What an optimal T2′ certificate looks like

Example 1: the molecule BH₂NO (SMILES NB=O) with its B–O bond stretched to 1.40 Å, in 6-31G*

The molecule BH₂NO (SMILES NB=O), with its B–O bond stretched from 1.20 to 1.40 Å. Its nuclei are fixed at these points, in Å:
N 0 0 −1.274
B 0 0 0.104
O 0 0 1.504
H4 0 −0.842 −1.818
H5 0 0.842 −1.818
We keep 16 electrons in 43 localized RHF/6-31G* orbitals, and freeze 6 core electrons. Filled in Hartree–Fock: 1 = px(N), 2 = σ(N–B), 3 = σ(N–H4), 4 = σ(N–H5), 5 = σ(B–O), 6 = πx(B–O), 7 = πy(B–O), 8 = sp(O). Empty: 9 = σ*(N–B), 10 = σ*(N–H4), 11 = σ*(N–H5), 12 = σ*(B–O), 13 = πx*(B–O), 14 = πy*(B–O). Outer (empty, and beyond the valence shells): 15–23 = s, px, py, pz, dxy, dyz, dz², dxz, dx²−y² on N; 24–32 = s, px, py, pz, dxy, dyz, dz², dxz, dx²−y² on B; 33–41 = s, px, py, pz, dxy, dyz, dz², dxz, dx²−y² on O; 42 = s on H4; 43 = s on H5.

H is the Hamiltonian in these orbitals, defined by its integrals rounded to doubles, and E₀ is its lowest singlet energy, in this finite basis and not the continuum. Energies are in millihartree, measured from the Hartree–Fock energy, rounded to −155.18705 hartree. Hartree–Fock means the solution that our iterations reach, which need not be the lowest. Bounds are proved, rounding errors included, and other numbers are only computed. The bounds are rounded outwards, and the windows between them come from the printed numbers. A solve can stop short of its optimum, usually by under 0.1 millihartree, so two solves of the same program can differ slightly.

A lower bound L comes from a semidefinite program that writes H − L as a sum of squares, plus terms that vanish at this electron number and spin. The P, Q and G conditions supply the squares O†O in which O is a sum of terms a_p a_q (P), of terms a†_p a†_q (Q), or of terms a†_p a_q and a constant (G). The T2′ condition supplies (C + u)†(C + u) + (C + v)(C + v)†, whose three-body parts cancel. Here C is a sum of cubic terms a†_p a_q a_r, and u and v are sums of single annihilators. We use the doublet part of T2′, in which C has spin ½ and is a sum of terms E_pq a_r, where E_pq = a†_p↑ a_q↑ + a†_p↓ a_q↓. The dual program minimizes the energy over one- and two-electron density matrices that give the vanishing terms a zero mean and no allowed square a negative one. No real state need have these relaxed density matrices. A square's mean is a quadratic form in its coefficients, so each condition says that this form's matrix has no negative eigenvalue. To write it, we normal-order the terms with respect to Hartree–Fock, and count distinct products of spin-orbital operators as orthonormal.

An upper bound comes from a trial state, for which we try two or more choices of orbitals and starting point, suggested by a rough solve with T2′, and keep the most promising. Apart from the bound, we compute the state's second-order perturbation correction, from a random sample of its terms if there are too many to sum. After the rough solve, each solve starts near the trial state's density matrices or from an earlier solution, so a relaxed value that hardly affects the lower bound can stay too close to the trial state's.

A selected-CI trial state of about 1 million determinants in localized orbitals gives E₀ ≤ −442.5, and second-order perturbation theory would lower its energy by 11.7. P, Q and G give E₀ ≥ −572.2, so the window between the bounds is 129.7 wide. Adding T2′ gives E₀ ≥ −459.8, a window of 17.3.

Where the energy is. The pair energy of two occupied orbitals is the mean of the terms of H that move an electron from each into the empty orbitals.
pair (a selection) | in the trial state | relaxed, with P, Q and G | relaxed, with T2′ too
1,2: px(N), σ(N–B) | −24.0 | −31.4 | −25.6
1,3: px(N), σ(N–H4) | −19.9 | −25.8 | −21.4
2,2: σ(N–B), σ(N–B) | −18.6 | −29.0 | −19.6
3,3: σ(N–H4), σ(N–H4) | −22.0 | −30.8 | −22.9
5,5: σ(B–O), σ(B–O) | −18.6 | −28.2 | −19.5
5,6: σ(B–O), πx(B–O) | −26.8 | −33.4 | −28.2
5,7: σ(B–O), πy(B–O) | −29.6 | −36.3 | −31.1
6,7: πx(B–O), πy(B–O) | −36.6 | −41.6 | −38.0
6,8: πx(B–O), sp(O) | −22.2 | −27.0 | −23.7
7,7: πy(B–O), πy(B–O) | −23.6 | −29.5 | −24.4
7,8: πy(B–O), sp(O) | −22.3 | −27.4 | −23.8
8,8: sp(O), sp(O) | −16.1 | −25.9 | −17.0

Where the slack is. The certificate isn't unique, since a conserved quantity such as N̂ times an annihilator can be moved between C and u and v. We move all of those out of C, which makes its coefficients traceless. A block's weight is the sum of its squared coefficients, its rank counts its orthogonal squares that weigh over 1 millihartree, and its slack is the mean of its squares in the trial state. The slacks add up to the window, apart from rounding. A spin multiplet of squares counts once in the rank, and in full in the weight. With T2′, the ranks can depend on how many squares our solver starts with, and need not be what the optimum requires. With P, Q and G alone:
block | rank | weight | slack
singlet P | 620 | 60000 | 21.80
triplet P | 511 | 120000 | 16.84
singlet Q | 21 | 1800 | 5.72
triplet Q | 3 | 25 | 0.04
singlet G | 270 | 74000 | 63.19
triplet G | 169 | 36000 | 22.06
With T2′:
block | rank | weight | slack
singlet P | 219 | 16000 | 0.28
triplet P | 169 | 14000 | 0.04
singlet Q | 2 | 63 | 0.02
triplet Q | 0 | under 1 | 0.00
singlet G | 20 | 5000 | 2.03
triplet G | 12 | 250 | 0.00
T2′ | 51 | 100000 | 14.80

Dressed annihilators. The Hartree–Fock state is annihilated by a_s if s is empty and by a†_s if s is filled. So call a_s the leading term of s, in u if s is empty and in v if it is filled. Let Z be the Gram matrix of the T2′ squares' coefficients, shared equally between the two spins, and let W be its block on the leading terms. Column s of Z W⁻¹ defines a square τ_s with the coefficient 1 on the leading term of s and 0 on the other leading terms. With no repulsion, W could be f − μ on the empty orbitals and μ − f on the filled ones, for the Fock matrix f and a Fermi level μ. The table compares them, for the valence orbitals and one outer orbital of each type. It then gives, in thousandths, the trial state's mean of the leading term's square alone (n_s or 1 − n_s, for one spin), its mean of τ_s, and the mean of τ_s at the relaxed density matrices of P, Q and G, where a negative value is a violation. We start the solver with each W_ss near |f_ss − μ|. We stop it once the bound has settled, so a W_ss that hardly affects the bound can still be well off its optimal value.
orbital (a selection) | f_ss | W_ss | leading term alone | τ_s | τ_s, relaxed
1 px(N) | −497 | 232 | 20.0 | 1.21 | −4.5
2 σ(N–B) | −944 | 614 | 14.9 | 0.84 | −12.9
3 σ(N–H4) | −877 | 600 | 14.8 | 0.69 | −9.3
4 σ(N–H5) | −877 | 600 | 14.8 | 0.69 | −9.3
5 σ(B–O) | −947 | 625 | 19.0 | 0.79 | −9.6
6 πx(B–O) | −435 | 180 | 29.4 | 1.36 | 1.0
7 πy(B–O) | −426 | 187 | 38.5 | 1.60 | −7.8
8 sp(O) | −806 | 485 | 13.5 | 0.85 | −7.0
9 σ*(N–B) | 742 | 503 | 10.2 | 0.73 | −4.6
10 σ*(N–H4) | 564 | 365 | 10.5 | 0.60 | −0.9
11 σ*(N–H5) | 564 | 365 | 10.5 | 0.62 | −0.9
12 σ*(B–O) | 625 | 378 | 17.1 | 0.80 | −5.5
13 πx*(B–O) | 270 | 107 | 27.5 | 1.30 | −15.9
14 πy*(B–O) | 235 | 63 | 31.3 | 2.13 | −10.8
15 outer s(N) | 1668 | 1433 | 0.9 | 0.10 | −0.2
16 outer px(N) | 968 | 764 | 6.0 | 0.22 | −0.2
19 outer dxy(N) | 1904 | 1673 | 2.4 | 0.12 | −1.1
24 outer s(B) | 727 | 564 | 1.1 | 0.20 | −0.3
25 outer px(B) | 610 | 452 | 0.9 | 0.16 | 0.0
28 outer dxy(B) | 1515 | 1291 | 0.6 | 0.08 | −0.5
33 outer s(O) | 2117 | 1801 | 2.9 | 0.11 | −0.3
34 outer px(O) | 1351 | 1054 | 5.4 | 0.18 | −0.8
37 outer dxy(O) | 2179 | 1879 | 2.2 | 0.09 | −1.1
42 outer s(H4) | 961 | 767 | 0.8 | 0.14 | 0.1

Off the diagonal:
orbitals (a selection) | f_st | W_st
5,8 (occupied) | −327 | 276
2,3 (occupied) | −168 | 144
3,4 (occupied) | −142 | 125
1,6 (occupied) | −37 | 34
18,21 (empty) | 480 | 459
22,31 (empty) | 477 | 449
29,38 (empty) | 462 | 426
10,42 (empty) | 415 | 346

Double excitations. If the state has the amplitude t on the excitation i↑ j↓ → a↑ b↓, then to first order τ_a needs the term −t E_bj a_i and τ_i the term t E_jb a_a, in order to vanish on it. First-order perturbation theory with the diagonal of f gives t = −(ai|bj)/Δ, where Δ = f_aa + f_bb − f_ii − f_jj. The trial state's counterpart is ⟨a†_a↑ a†_b↓ a_j↓ a_i↑⟩.
i,j → a,b (a selection) | (ai|bj) | Δ | first-order t | trial state | coefficient in τ_a | in τ_i
1,1 → 13,13: px(N), px(N) → πx*(B–O), πx*(B–O) | 63 | 1534 | −0.041 | −0.046 | 0.050 | −0.058
1,1 → 16,16: px(N), px(N) → outer px(N), outer px(N) | 103 | 2930 | −0.035 | −0.036 | 0.040 | −0.020
2,1 → 9,13: σ(N–B), px(N) → σ*(N–B), πx*(B–O) | −72 | 2453 | 0.029 | 0.033 | −0.035 | 0.032
2,2 → 9,9: σ(N–B), σ(N–B) → σ*(N–B), σ*(N–B) | 142 | 3372 | −0.042 | −0.050 | 0.051 | −0.045
4,1 → 11,16: σ(N–H5), px(N) → σ*(N–H5), outer px(N) | −73 | 2906 | 0.025 | 0.024 | −0.026 | 0.020
4,4 → 11,11: σ(N–H5), σ(N–H5) → σ*(N–H5), σ*(N–H5) | 167 | 2882 | −0.058 | −0.073 | 0.070 | −0.061
5,5 → 12,12: σ(B–O), σ(B–O) → σ*(B–O), σ*(B–O) | 160 | 3144 | −0.051 | −0.058 | 0.057 | −0.059
5,6 → 12,13: σ(B–O), πx(B–O) → σ*(B–O), πx*(B–O) | 88 | 2277 | −0.039 | −0.041 | 0.043 | −0.041
5,7 → 12,14: σ(B–O), πy(B–O) → σ*(B–O), πy*(B–O) | 100 | 2233 | −0.045 | −0.049 | 0.050 | −0.048
6,6 → 13,13: πx(B–O), πx(B–O) → πx*(B–O), πx*(B–O) | 82 | 1410 | −0.058 | −0.064 | 0.070 | −0.074
6,6 → 13,34: πx(B–O), πx(B–O) → πx*(B–O), outer px(O) | 63 | 2491 | −0.025 | −0.024 | 0.021 | −0.020
6,6 → 34,34: πx(B–O), πx(B–O) → outer px(O), outer px(O) | 118 | 3572 | −0.033 | −0.032 | 0.038 | −0.024
6,7 → 13,14: πx(B–O), πy(B–O) → πx*(B–O), πy*(B–O) | 76 | 1366 | −0.056 | −0.056 | 0.064 | −0.066
7,7 → 14,14: πy(B–O), πy(B–O) → πy*(B–O), πy*(B–O) | 107 | 1322 | −0.081 | −0.098 | 0.141 | −0.103
7,7 → 35,35: πy(B–O), πy(B–O) → outer py(O), outer py(O) | 109 | 3570 | −0.031 | −0.027 | 0.034 | −0.025

Other terms. These are the largest coefficients of E_pq a_r in some of the τ_s. Before each we give the integral (sr|pq), to which its product with a†_s contributes.

τ_1, led by px(N):
p,q,r | (sr|pq) | coefficient
16,16,1: outer px(N), outer px(N), px(N) | 521 | −0.16
19,19,1: outer dxy(N), outer dxy(N), px(N) | 601 | −0.15
23,23,1: outer dx²−y²(N), outer dx²−y²(N), px(N) | 605 | −0.15
19,19,13: outer dxy(N), outer dxy(N), πx*(B–O) | −110 | 0.14
22,22,1: outer dxz(N), outer dxz(N), px(N) | 608 | −0.14
23,23,13: outer dx²−y²(N), outer dx²−y²(N), πx*(B–O) | −109 | 0.13
22,22,13: outer dxz(N), outer dxz(N), πx*(B–O) | −106 | 0.13
16,16,13: outer px(N), outer px(N), πx*(B–O) | −94 | 0.12

τ_2, led by σ(N–B):
p,q,r | (sr|pq) | coefficient
9,9,2: σ*(N–B), σ*(N–B), σ(N–B) | 661 | −0.09
2,2,2: σ(N–B), σ(N–B), σ(N–B) | 775 | −0.08
21,21,9: outer dz²(N), outer dz²(N), σ*(N–B) | 136 | −0.07
9,30,2: σ*(N–B), outer dz²(B), σ(N–B) | −111 | 0.07
19,19,9: outer dxy(N), outer dxy(N), σ*(N–B) | 124 | −0.06
22,22,9: outer dxz(N), outer dxz(N), σ*(N–B) | 122 | −0.06
23,23,9: outer dx²−y²(N), outer dx²−y²(N), σ*(N–B) | 128 | −0.06
16,16,9: outer px(N), outer px(N), σ*(N–B) | 107 | −0.06

τ_7, led by πy(B–O):
p,q,r | (sr|pq) | coefficient
37,37,14: outer dxy(O), outer dxy(O), πy*(B–O) | −143 | 0.20
41,41,14: outer dx²−y²(O), outer dx²−y²(O), πy*(B–O) | −143 | 0.20
8,8,14: sp(O), sp(O), πy*(B–O) | −188 | 0.19
38,38,14: outer dyz(O), outer dyz(O), πy*(B–O) | −139 | 0.19
35,35,14: outer py(O), outer py(O), πy*(B–O) | −140 | 0.18
7,7,14: πy(B–O), πy(B–O), πy*(B–O) | −136 | 0.17
39,39,14: outer dz²(O), outer dz²(O), πy*(B–O) | −137 | 0.17
35,35,7: outer py(O), outer py(O), πy(B–O) | 568 | −0.17

τ_14, led by πy*(B–O):
p,q,r | (sr|pq) | coefficient
8,8,7: sp(O), sp(O), πy(B–O) | −188 | −0.25
7,7,7: πy(B–O), πy(B–O), πy(B–O) | −136 | −0.23
35,35,7: outer py(O), outer py(O), πy(B–O) | −140 | −0.20
37,37,7: outer dxy(O), outer dxy(O), πy(B–O) | −143 | −0.17
41,41,7: outer dx²−y²(O), outer dx²−y²(O), πy(B–O) | −143 | −0.17
38,38,7: outer dyz(O), outer dyz(O), πy(B–O) | −139 | −0.16
40,40,14: outer dxz(O), outer dxz(O), πy*(B–O) | 384 | −0.16
6,6,7: πx(B–O), πx(B–O), πy(B–O) | −129 | −0.15

How the squares rebuild H. The term a†_s↑ a†_p↓ a_q↓ a_r↑ has the coefficient (sr|pq) in H. The T2′ squares supply it through products of a cubic term with a single operator from u or v, which can carry any of the four indices, and through products of two cubic terms. Up to rounding, the parts in each row add up to the integral.
integral (a selection) | value | single s | single r | single p | single q | two cubic terms | P | Q and G
(3,10|3,10) | 167 | 36 | 32 | 36 | 32 | 1 | 12 | 18
(4,43|11,43) | −70 | −17 | −13 | 1 | −24 | 1 | −17 | −1
(5,12|5,12) | 160 | 35 | 25 | 35 | 25 | 16 | 3 | 22
(5,12|36,12) | 72 | 18 | −3 | 14 | 0 | 17 | 0 | 25
(6,8|6,8) | 90 | 5 | 33 | 5 | 33 | 1 | 1 | 12
(6,8|6,41) | 69 | 4 | 3 | 3 | 45 | 3 | 0 | 11
(7,8|7,8) | 83 | 3 | 33 | 3 | 33 | 1 | 1 | 9
(11,43|11,43) | 102 | −2 | 4 | −2 | 4 | −5 | 102 | 1
(14,26|14,26) | 72 | 0 | 20 | 0 | 20 | 7 | 20 | 3

Example 2: nitrosamine with its H4–N1–N2–O dihedral at 0°, in 6-31G*

The definitions and methods carry over from above, with every symbol now referring to this example.

Nitrosamine (H₂N₂O, SMILES NN=O, with its heavy atoms numbered from the left), with its H4–N1–N2–O dihedral at 0°. Its nuclei are fixed at these points, in Å:
N1 −0.105 0.124 −1.008
N2 −0.004 −0.484 0.144
O 0.132 0.228 1.122
H4 −0.073 1.142 −1.094
H5 −0.218 −0.446 −1.831
We keep 18 electrons in 43 localized RHF/6-31G* orbitals, and freeze 6 core electrons. Filled in Hartree–Fock: 1 = p(N1), 2 = σ(N1–N2), 3 = σ(N1–H4), 4 = σ(N1–H5), 5 = sp(N2), 6 = σ(N2–O), 7 = π(N2–O), 8 = sp(O), 9 = p(O). Empty: 10 = σ*(N1–N2), 11 = π*(N1–N2–O), 12 = σ*(N1–H4), 13 = σ*(N1–H5), 14 = σ*(N2–O). Outer (empty, and beyond the valence shells): 15–23 = s, px, py, pz, dxy, dyz, dz², dxz, dx²−y² on N1; 24–32 = s, px, py, pz, dxy, dyz, dz², dxz, dx²−y² on N2; 33–41 = s, px, py, pz, dxy, dyz, dz², dxz, dx²−y² on O; 42 = s on H4; 43 = s on H5.

Energies are in millihartree, measured from the Hartree–Fock energy, rounded to −184.82121 hartree.

A selected-CI trial state of about 1 million determinants in localized orbitals gives E₀ ≤ −509.5, and second-order perturbation theory would lower its energy by 18.1. P, Q and G give E₀ ≥ −708.1, so the window between the bounds is 198.6 wide. Adding T2′ gives E₀ ≥ −539.7, a window of 30.2.

Where the energy is.
pair (a selection) | in the trial state | relaxed, with P, Q and G | relaxed, with T2′ too
1,1: p(N1), p(N1) | −20.1 | −27.0 | −21.4
1,2: p(N1), σ(N1–N2) | −24.8 | −34.4 | −27.0
1,4: p(N1), σ(N1–H5) | −18.6 | −25.8 | −20.5
3,3: σ(N1–H4), σ(N1–H4) | −22.0 | −32.5 | −23.2
4,4: σ(N1–H5), σ(N1–H5) | −22.0 | −32.3 | −23.3
5,5: sp(N2), sp(N2) | −23.7 | −35.2 | −25.3
6,6: σ(N2–O), σ(N2–O) | −18.9 | −30.1 | −20.1
6,7: σ(N2–O), π(N2–O) | −33.1 | −41.7 | −34.8
7,7: π(N2–O), π(N2–O) | −29.2 | −35.8 | −29.8
7,9: π(N2–O), p(O) | −25.1 | −30.3 | −27.5

Where the slack is. With P, Q and G alone:
block | rank | weight | slack
singlet P | 590 | 53000 | 29.30
triplet P | 466 | 100000 | 22.07
singlet Q | 27 | 2600 | 10.41
triplet Q | 5 | 260 | 1.22
singlet G | 308 | 81000 | 102.39
triplet G | 186 | 39000 | 33.13
With T2′:
block | rank | weight | slack
singlet P | 151 | 11000 | 0.33
triplet P | 112 | 7900 | 0.03
singlet Q | 2 | 150 | 0.07
triplet Q | 0 | under 1 | 0.00
singlet G | 27 | 6900 | 4.20
triplet G | 5 | 38 | 0.00
T2′ | 47 | 110000 | 25.43

Dressed annihilators. Here W is nearly singular, so in forming the τ_s we don't count the leading term of 11.
orbital (a selection) | f_ss | W_ss | leading term alone | τ_s | τ_s, relaxed
1 p(N1) | −510 | 222 | 25.2 | 2.52 | −16.0
2 σ(N1–N2) | −1075 | 705 | 16.7 | 1.20 | −12.3
3 σ(N1–H4) | −894 | 586 | 14.2 | 0.85 | −9.9
4 σ(N1–H5) | −903 | 596 | 13.9 | 0.86 | −9.8
5 sp(N2) | −660 | 311 | 17.9 | 1.83 | 1.8
6 σ(N2–O) | −1220 | 831 | 16.0 | 0.96 | −11.3
7 π(N2–O) | −553 | 268 | 39.7 | 1.92 | −17.7
8 sp(O) | −941 | 566 | 10.9 | 0.86 | −8.1
9 p(O) | −508 | 167 | 15.3 | 2.35 | 18.6
10 σ*(N1–N2) | 666 | 429 | 17.1 | 1.23 | −9.7
11 π*(N1–N2–O) | 190 | 28 | 49.3 | – | –
12 σ*(N1–H4) | 551 | 375 | 11.4 | 1.18 | −3.4
13 σ*(N1–H5) | 555 | 374 | 10.3 | 0.85 | −1.4
14 σ*(N2–O) | 750 | 492 | 16.8 | 1.00 | −8.1
15 outer s(N1) | 1469 | 1265 | 1.1 | 0.15 | −0.3
16 outer px(N1) | 925 | 745 | 5.8 | 0.34 | −0.9
19 outer dxy(N1) | 1964 | 1732 | 2.2 | 0.17 | −1.3
33 outer s(O) | 1941 | 1680 | 3.3 | 0.20 | −0.6
34 outer px(O) | 1266 | 1022 | 3.9 | 0.27 | −1.2
37 outer dxy(O) | 2221 | 1956 | 2.0 | 0.15 | −1.3
42 outer s(H4) | 945 | 794 | 1.0 | 0.28 | 0.0

Off the diagonal:
orbitals (a selection) | f_st | W_st
6,8 (occupied) | −316 | 273
2,5 (occupied) | −177 | 156
3,4 (occupied) | −165 | 142
2,3 (occupied) | −153 | 126
13,43 (empty) | 414 | 337
33,38 (empty) | 406 | 378
23,42 (empty) | −400 | −368
12,42 (empty) | 398 | 321

Double excitations.
i,j → a,b (a selection) | (ai|bj) | Δ | first-order t | trial state | coefficient in τ_a | in τ_i
1,1 → 11,11: p(N1), p(N1) → π*(N1–N2–O), π*(N1–N2–O) | 75 | 1400 | −0.054 | −0.061 | – | −0.082
1,1 → 11,16: p(N1), p(N1) → π*(N1–N2–O), outer px(N1) | −45 | 2135 | 0.021 | 0.021 | – | 0.018
1,1 → 16,16: p(N1), p(N1) → outer px(N1), outer px(N1) | 105 | 2870 | −0.037 | −0.037 | 0.044 | −0.020
1,7 → 11,11: p(N1), π(N2–O) → π*(N1–N2–O), π*(N1–N2–O) | 4 | 1443 | −0.003 | 0.018 | – | 0.020
2,1 → 10,11: σ(N1–N2), p(N1) → σ*(N1–N2), π*(N1–N2–O) | 88 | 2441 | −0.036 | −0.039 | 0.041 | −0.041
2,2 → 10,10: σ(N1–N2), σ(N1–N2) → σ*(N1–N2), σ*(N1–N2) | 185 | 3482 | −0.053 | −0.062 | 0.062 | −0.062
3,1 → 12,16: σ(N1–H4), p(N1) → σ*(N1–H4), outer px(N1) | −74 | 2880 | 0.026 | 0.024 | −0.027 | 0.022
3,3 → 12,12: σ(N1–H4), σ(N1–H4) → σ*(N1–H4), σ*(N1–H4) | 166 | 2890 | −0.057 | −0.072 | 0.066 | −0.064
4,1 → 13,16: σ(N1–H5), p(N1) → σ*(N1–H5), outer px(N1) | −75 | 2893 | 0.026 | 0.024 | −0.028 | 0.021
5,5 → 11,11: sp(N2), sp(N2) → π*(N1–N2–O), π*(N1–N2–O) | 61 | 1700 | −0.036 | −0.049 | – | −0.080
5,5 → 11,28: sp(N2), sp(N2) → π*(N1–N2–O), outer dxy(N2) | 62 | 3668 | −0.017 | −0.021 | – | −0.021
5,5 → 24,26: sp(N2), sp(N2) → outer s(N2), outer py(N2) | −66 | 3766 | 0.018 | 0.022 | −0.024 | 0.014
5,5 → 26,26: sp(N2), sp(N2) → outer py(N2), outer py(N2) | 78 | 3326 | −0.023 | −0.029 | 0.031 | −0.017
6,6 → 14,14: σ(N2–O), σ(N2–O) → σ*(N2–O), σ*(N2–O) | 200 | 3940 | −0.051 | −0.058 | 0.058 | −0.059
7,6 → 11,14: π(N2–O), σ(N2–O) → π*(N1–N2–O), σ*(N2–O) | −135 | 2713 | 0.050 | 0.050 | – | 0.060
7,7 → 11,11: π(N2–O), π(N2–O) → π*(N1–N2–O), π*(N1–N2–O) | 151 | 1486 | −0.102 | −0.126 | – | −0.146
7,7 → 11,34: π(N2–O), π(N2–O) → π*(N1–N2–O), outer px(O) | −55 | 2562 | 0.021 | 0.018 | – | 0.017
7,7 → 34,34: π(N2–O), π(N2–O) → outer px(O), outer px(O) | 92 | 3638 | −0.025 | −0.022 | 0.029 | −0.015
8,8 → 11,11: sp(O), sp(O) → π*(N1–N2–O), π*(N1–N2–O) | 46 | 2262 | −0.020 | −0.020 | – | −0.032
8,8 → 33,33: sp(O), sp(O) → outer s(O), outer s(O) | 97 | 5764 | −0.017 | −0.021 | 0.021 | −0.016
9,7 → 10,11: p(O), π(N2–O) → σ*(N1–N2), π*(N1–N2–O) | 38 | 1917 | −0.020 | −0.019 | 0.026 | −0.024
9,9 → 35,35: p(O), p(O) → outer py(O), outer py(O) | 99 | 3650 | −0.027 | −0.030 | 0.032 | −0.015

Other terms.

τ_5, led by sp(N2):
p,q,r | (sr|pq) | coefficient
5,5,5: sp(N2), sp(N2), sp(N2) | 805 | −0.18
26,26,5: outer py(N2), outer py(N2), sp(N2) | 528 | −0.18
24,26,5: outer s(N2), outer py(N2), sp(N2) | −122 | 0.13
27,27,5: outer pz(N2), outer pz(N2), sp(N2) | 463 | −0.13
29,29,5: outer dyz(N2), outer dyz(N2), sp(N2) | 674 | −0.11
14,29,5: σ*(N2–O), outer dyz(N2), sp(N2) | −56 | 0.11
32,32,5: outer dx²−y²(N2), outer dx²−y²(N2), sp(N2) | 660 | −0.11
11,28,5: π*(N1–N2–O), outer dxy(N2), sp(N2) | 92 | −0.11

τ_7, led by π(N2–O):
p,q,r | (sr|pq) | coefficient
8,8,11: sp(O), sp(O), π*(N1–N2–O) | 190 | −0.23
37,37,11: outer dxy(O), outer dxy(O), π*(N1–N2–O) | 136 | −0.22
41,41,11: outer dx²−y²(O), outer dx²−y²(O), π*(N1–N2–O) | 138 | −0.21
34,34,11: outer px(O), outer px(O), π*(N1–N2–O) | 138 | −0.21
40,40,11: outer dxz(O), outer dxz(O), π*(N1–N2–O) | 134 | −0.21
9,9,11: p(O), p(O), π*(N1–N2–O) | 150 | −0.20
39,39,11: outer dz²(O), outer dz²(O), π*(N1–N2–O) | 121 | −0.18
38,38,11: outer dyz(O), outer dyz(O), π*(N1–N2–O) | 115 | −0.17

τ_9, led by p(O):
p,q,r | (sr|pq) | coefficient
35,35,9: outer py(O), outer py(O), p(O) | 595 | −0.21
9,9,9: p(O), p(O), p(O) | 773 | −0.19
8,9,8: sp(O), p(O), sp(O) | 123 | −0.15
36,36,9: outer pz(O), outer pz(O), p(O) | 555 | −0.15
38,38,9: outer dyz(O), outer dyz(O), p(O) | 676 | −0.15
8,8,9: sp(O), sp(O), p(O) | 732 | −0.14
33,33,9: outer s(O), outer s(O), p(O) | 589 | −0.13
39,39,9: outer dz²(O), outer dz²(O), p(O) | 659 | −0.11

How the squares rebuild H.
integral (a selection) | value | single s | single r | single p | single q | two cubic terms | P | Q and G
(2,10|2,10) | 185 | 42 | 30 | 42 | 30 | 10 | 3 | 27
(6,14|6,14) | 200 | 46 | 32 | 46 | 32 | 8 | 2 | 34
(7,8|7,8) | 78 | 4 | 29 | 4 | 29 | −1 | 1 | 14
(7,8|33,34) | 71 | 18 | 20 | 20 | 0 | 10 | 0 | 3
(8,9|8,9) | 123 | 38 | 8 | 38 | 8 | 0 | 1 | 30
(8,9|38,9) | −81 | −1 | −4 | −58 | −3 | −4 | 0 | −11
(13,43|13,43) | 101 | −4 | 3 | −4 | 3 | −4 | 105 | 2
(24,25|24,25) | 110 | 6 | 3 | 6 | 3 | 15 | 68 | 8